Symmetry sectors of the Hubbard model on a star with four arms

The bonds ⟨ij⟩ are 1–2, 1–3, 1–4, 1–5. N electrons hop with amplitude −t, and a doubly occupied site costs U. Enclose the lowest eigenvalue E₀, and find its symmetry, for
  (a) N = 8; t = 2; U = 1
  (b) N = 8; t = 1; U = 1

Bounds are rounded outwards (lower ones down, upper ones up).

(a) Label an empty site 0 and a full one 2, and order the creation operators by site, ↑ before ↓. A symmetry relabels them, and reordering gives a sign. Take Sᶻ = 0, which every multiplet has. Split the 25 states by their signs under the site swap (2 3)(4 5), the site swap (2 4)(3 5) and ↑ ↔ ↓. In a sector, the amplitudes of a few configurations fix the rest, and each row below gives Hψ at one of them.

Sector (+ + +), on 22220, 222↑↓, 22↑2↓, 22↑↓2, ↑222↓, 02222: [[4, 0, 0, 0, −4, 0], [0, 3, 0, 0, 4, 0], [0, 0, 3, 0, 4, 0], [0, 0, 0, 3, 4, 0], [−2, 2, 2, 2, 3, −2], [0, 0, 0, 0, −16, 4]]. Its characteristic polynomial is x⁶ − 20x⁵ + 102x⁴ + 124x³ − 2463x² + 7056x − 6480 = (x − 4)(x − 3)²(x³ − 10x² − 31x + 180). At x = −4.71 − u, x³ − 10x² − 31x + 180 is −(u³ + 24.13u² + 129.7523u + 0.318…), which has no zero for u ≥ 0, and at x = −4.7 it has the other sign, 0.977. The factor x − 3 vanishes at 3 and x − 4 vanishes at 4. So the lowest root lies between −4.71 and −4.7.

Sector (+ + −), on ↑222↓: one level, 3.

Sector (+ − +), on 22220, 222↑↓, ↑222↓: [[4, 0, −4], [0, 3, 4], [−2, 2, 3]]. Each diagonal entry, less the sizes of the rest of its row, gives the start of a Gershgorin disc: 0, −1, −1. So no level is below −1.

Sector (+ − −), on 22↑2↓, 22↑↓2, ↑222↓: [[3, 0, 4], [0, 3, 4], [2, 2, 3]]. Gershgorin's discs start at −1, −1, −1. So no level is below −1.

Sector (− + +), on 22220, 22↑2↓, ↑222↓: [[4, 0, −4], [0, 3, 4], [−2, 2, 3]]. Gershgorin's discs start at 0, −1, −1. So no level is below −1.

Sector (− + −), on 222↑↓, 22↑↓2, ↑222↓: [[3, 0, 4], [0, 3, −4], [2, −2, 3]]. Gershgorin's discs start at −1, −1, −1. So no level is below −1.

Sector (− − +), on 22220, 22↑↓2, ↑222↓: [[4, 0, −4], [0, 3, −4], [−2, −2, 3]]. Gershgorin's discs start at 0, −1, −1. So no level is below −1.

Sector (− − −), on 222↑↓, 22↑2↓, ↑222↓: [[3, 0, 4], [0, 3, 4], [2, 2, 3]]. Gershgorin's discs start at −1, −1, −1. So no level is below −1.

So −4.71 ≤ E₀ ≤ −4.7, in sector (+ + +). Every level of the other sectors is at least 3.70 higher. Under ↑ ↔ ↓, total spin S has the sign (−1)^(N/2 − S), and only S = 0 and 1 occur. The spin is 0.

(b) Split the 25 states by their signs under the site swap (2 3)(4 5), the site swap (2 4)(3 5) and ↑ ↔ ↓.

Sector (+ + +), on 22220, 222↑↓, 22↑2↓, 22↑↓2, ↑222↓, 02222: [[4, 0, 0, 0, −2, 0], [0, 3, 0, 0, 2, 0], [0, 0, 3, 0, 2, 0], [0, 0, 0, 3, 2, 0], [−1, 1, 1, 1, 3, −1], [0, 0, 0, 0, −8, 4]]. Its polynomial is x⁶ − 20x⁵ + 150x⁴ − 518x³ + 741x² − 18x − 648 = (x − 4)(x − 3)²(x³ − 10x² + 17x + 18). At x = −0.73 − u, x³ − 10x² + 17x + 18 is −(u³ + 12.19u² + 33.1987u + 0.128…), and at x = −0.72 it is about 0.20. The factor x − 3 vanishes at 3 and x − 4 vanishes at 4. So the lowest root lies between −0.73 and −0.72.

Sector (+ + −), on ↑222↓: one level, 3.

Sector (+ − +), on 22220, 222↑↓, ↑222↓: [[4, 0, −2], [0, 3, 2], [−1, 1, 3]]. Gershgorin's discs start at 2, 1, 1. So no level is below 1.

Sector (+ − −), on 22↑2↓, 22↑↓2, ↑222↓: [[3, 0, 2], [0, 3, 2], [1, 1, 3]]. Gershgorin's discs start at 1, 1, 1. So no level is below 1.

Sector (− + +), on 22220, 22↑2↓, ↑222↓: [[4, 0, −2], [0, 3, 2], [−1, 1, 3]]. Gershgorin's discs start at 2, 1, 1. So no level is below 1.

Sector (− + −), on 222↑↓, 22↑↓2, ↑222↓: [[3, 0, 2], [0, 3, −2], [1, −1, 3]]. Gershgorin's discs start at 1, 1, 1. So no level is below 1.

Sector (− − +), on 22220, 22↑↓2, ↑222↓: [[4, 0, −2], [0, 3, −2], [−1, −1, 3]]. Gershgorin's discs start at 2, 1, 1. So no level is below 1.

Sector (− − −), on 222↑↓, 22↑2↓, ↑222↓: [[3, 0, 2], [0, 3, 2], [1, 1, 3]]. Gershgorin's discs start at 1, 1, 1. So no level is below 1.

So −0.73 ≤ E₀ ≤ −0.72, in sector (+ + +). Every level of the other sectors is at least 1.72 higher. The spin is 0.